Three lower bounds compared for a hindered plane rotor

(a) A plane rotor has H = −d²/dθ² + V with V = 4 cos 2θ + cos 4θ, on 2π-periodic functions and in units of its rotational constant. E₀ is its lowest energy among states odd in θ. Bound E₀ by a solvable potential, by a factorization and by Temple's inequality.
(b) As in (a), with V = 4 cos 2θ + 4 cos 4θ.

Bounds are rounded outwards (lower ones down, upper ones up), and energy variances are rounded up. Gaps, percentages and ratios of misses come from the rounded numbers as printed.

(a) Writing ψ = f(θ) sin θ turns H into −∇² + V on f, where ∇²f = f″ + 2f′ cot θ, with weight sin²θ, and V gains the constant 1. With c = cos θ ∈ [−1, 1] and the constant 1 included, V = 8c⁴ − 2.

Without V, level n is n(n + 2). Since
  V + 2 = 8c⁴ ≥ 0
min–max gives E₀ ≥ −2.

For real W(θ), integrating ‖f′ + Wf‖² by parts gives H = A†A + U, with A = d/dθ + W and U = V + div W − W², where div W = W′ + 2W cot θ. As A†A ≥ 0, E₀ ≥ inf U, and a number lies under U if the difference can be written with no negative term. With W = (bc³ + ac) sin θ, U = b²c⁸ + (2ab − b²)c⁶ + (a² − 2ab + 6b + 8)c⁴ + (−a² + 4a − 3b)c² − a − 2, and inf U is largest near a = −0.752 and b = −1.28. For W = (−5c³/4 − 3c/4) sin θ,
  div W = −15c⁴/2 + 3c²/4 + 3/4 and W² = −25c⁸/16 − 5c⁶/16 + 21c⁴/16 + 9c²/16
  U = 25c⁸/16 + 5c⁶/16 − 13c⁴/16 + 3c²/16 − 5/4
  U + 5/4 = 25c⁸/16 + 5c⁶/16 − 13c⁴/16 + 3c²/16 = c²(c² − 1/3)²(25c²/16 + 7/6) + (3/16)c²(c² − 5/9)² ≥ 0
so E₀ ≥ −5/4 = −1.25.

Let E₁ be the next level in this sector. Without V, level n is n(n + 2). Since
  V + 2 = 8c⁴ ≥ 0
min–max gives E₁ ≥ 3 − 2 = 1. If E₁ ≥ ρ, then (H − E₀)(H − ρ) ≥ 0, so a state of mean energy η < ρ and variance σ² gives Temple's bounds η − σ²/(ρ − η) ≤ E₀ ≤ η.

For f = 1 − c²/2, (H + 1)f = −4c⁶ + 8c⁴ − 7c²/2. Averaging over the normalized measure, ⟨cⁿ⁺²⟩/⟨cⁿ⟩ = (n + 1)/(n + 4) and odd moments vanish, so ⟨c²⟩ = 1/4, ⟨c⁴⟩ = 1/8, ⟨c⁶⟩ = 5/64, ⟨c⁸⟩ = 7/128, ⟨c¹⁰⟩ = 21/512 and ⟨c¹²⟩ = 33/1024. Then
  ‖f‖² = ⟨c⁴/4 − c² + 1⟩ = 1/32 − 1/4 + 1 = 25/32
  (f, (H + 1)f) = ⟨2c⁸ − 8c⁶ + 39c⁴/4 − 7c²/2⟩ = 7/64 − 5/8 + 39/32 − 7/8 = −11/64
  ‖(H + 1)f‖² = ⟨16c¹² − 64c¹⁰ + 92c⁸ − 56c⁶ + 49c⁴/4⟩ = 33/64 − 21/8 + 161/32 − 35/8 + 49/32 = 5/64
so η = −1 + (−11/64)/(25/32) = −61/50 and σ² = (5/64)/(25/32) − (11/50)² = 129/2500. Thus E₀ ≥ −61/50 − (129/2500)/(1 + 61/50) = −46/37 > −1.2433.

So −1.2433 ≤ E₀ ≤ −1.2200, a gap of 1.3% of the height above the bottom of the well (1.78). Numerically (uncertified) E₀ ≈ −1.22192. On the same scale the lower bounds −2.0000, −1.2500 and −1.2433 miss it by 44%, 1.6% and 1.2%, and the upper by 0.11%. Here Temple's inequality comes 0.02808/0.02138 ≈ 1.3 times closer than the factorization.

(b) With c = cos θ ∈ [−1, 1] and the constant 1 included, V = 32c⁴ − 24c² + 1.

Without V, level n is n(n + 2). Since
  V + 7/2 = 32c⁴ − 24c² + 9/2 = 32(c² − 3/8)² ≥ 0
min–max gives E₀ ≥ −7/2.

With W = (bc³ + ac) sin θ, U = b²c⁸ + (2ab − b²)c⁶ + (a² − 2ab + 6b + 32)c⁴ + (−a² + 4a − 3b − 24)c² + 1 − a, and inf U is largest near a = 1.94 and b = −4.95. For W = (2c − 5c³) sin θ,
  div W = −30c⁴ + 23c² − 2 and W² = −25c⁸ + 45c⁶ − 24c⁴ + 4c²
  U = 25c⁸ − 45c⁶ + 26c⁴ − 5c² − 1
  U + 33/25 = 25c⁸ − 45c⁶ + 26c⁴ − 5c² + 8/25 = (c² − 3/20)²[25(c² − 3/4)² + 1/8] + c²/10 + 1/1280 ≥ 0
so E₀ ≥ −33/25 = −1.32.

Without V, level n is n(n + 2). Since
  V + 7/2 = 32c⁴ − 24c² + 9/2 = 32(c² − 3/8)² ≥ 0
min–max gives E₁ ≥ 3 − 7/2 = −1/2.

For f = 1 + 5c²/4 − 3c⁴/2, (H + 1)f = −48c⁸ + 76c⁶ − 37c⁴ + 13c²/2 − 1/2. Averaging over the normalized measure, ⟨cⁿ⁺²⟩/⟨cⁿ⟩ = (n + 1)/(n + 4) and odd moments vanish, so ⟨c²⟩ = 1/4, ⟨c⁴⟩ = 1/8, ⟨c⁶⟩ = 5/64, ⟨c⁸⟩ = 7/128, ⟨c¹⁰⟩ = 21/512, ⟨c¹²⟩ = 33/1024, ⟨c¹⁴⟩ = 429/16384 and ⟨c¹⁶⟩ = 715/32768. Then
  ‖f‖² = ⟨9c⁸/4 − 15c⁶/4 − 23c⁴/16 + 5c²/2 + 1⟩ = 63/512 − 75/256 − 23/128 + 5/8 + 1 = 653/512
  (f, (H + 1)f) = ⟨72c¹² − 174c¹⁰ + 205c⁸/2 + 20c⁶ − 225c⁴/8 + 47c²/8 − 1/2⟩ = 297/128 − 1827/256 + 1435/256 + 25/16 − 225/64 + 47/32 − 1/2 = −25/128
  ‖(H + 1)f‖² = ⟨2304c¹⁶ − 7296c¹⁴ + 9328c¹² − 6248c¹⁰ + 2405c⁸ − 557c⁶ + 317c⁴/4 − 13c²/2 + 1/4⟩ = 6435/128 − 24453/128 + 19239/64 − 16401/64 + 16835/128 − 2785/64 + 317/32 − 13/8 + 1/4 = 15/128
so η = −1 + (−25/128)/(653/512) = −753/653 and σ² = (15/128)/(653/512) − (100/653)² < 0.0685. Thus E₀ ≥ −753/653 − 0.0685/(−1/2 + 753/653) > −1.259.

So −1.259 ≤ E₀ ≤ −1.153, a gap of 3.2% of the height above the bottom of the well (3.34). Numerically (uncertified) E₀ ≈ −1.1559. On the same scale the lower bounds −3.500, −1.320 and −1.259 miss it by 70%, 4.9% and 3.1%, and the upper by 0.087%. Here Temple's inequality comes 0.1641/0.1031 ≈ 1.6 times closer than the factorization.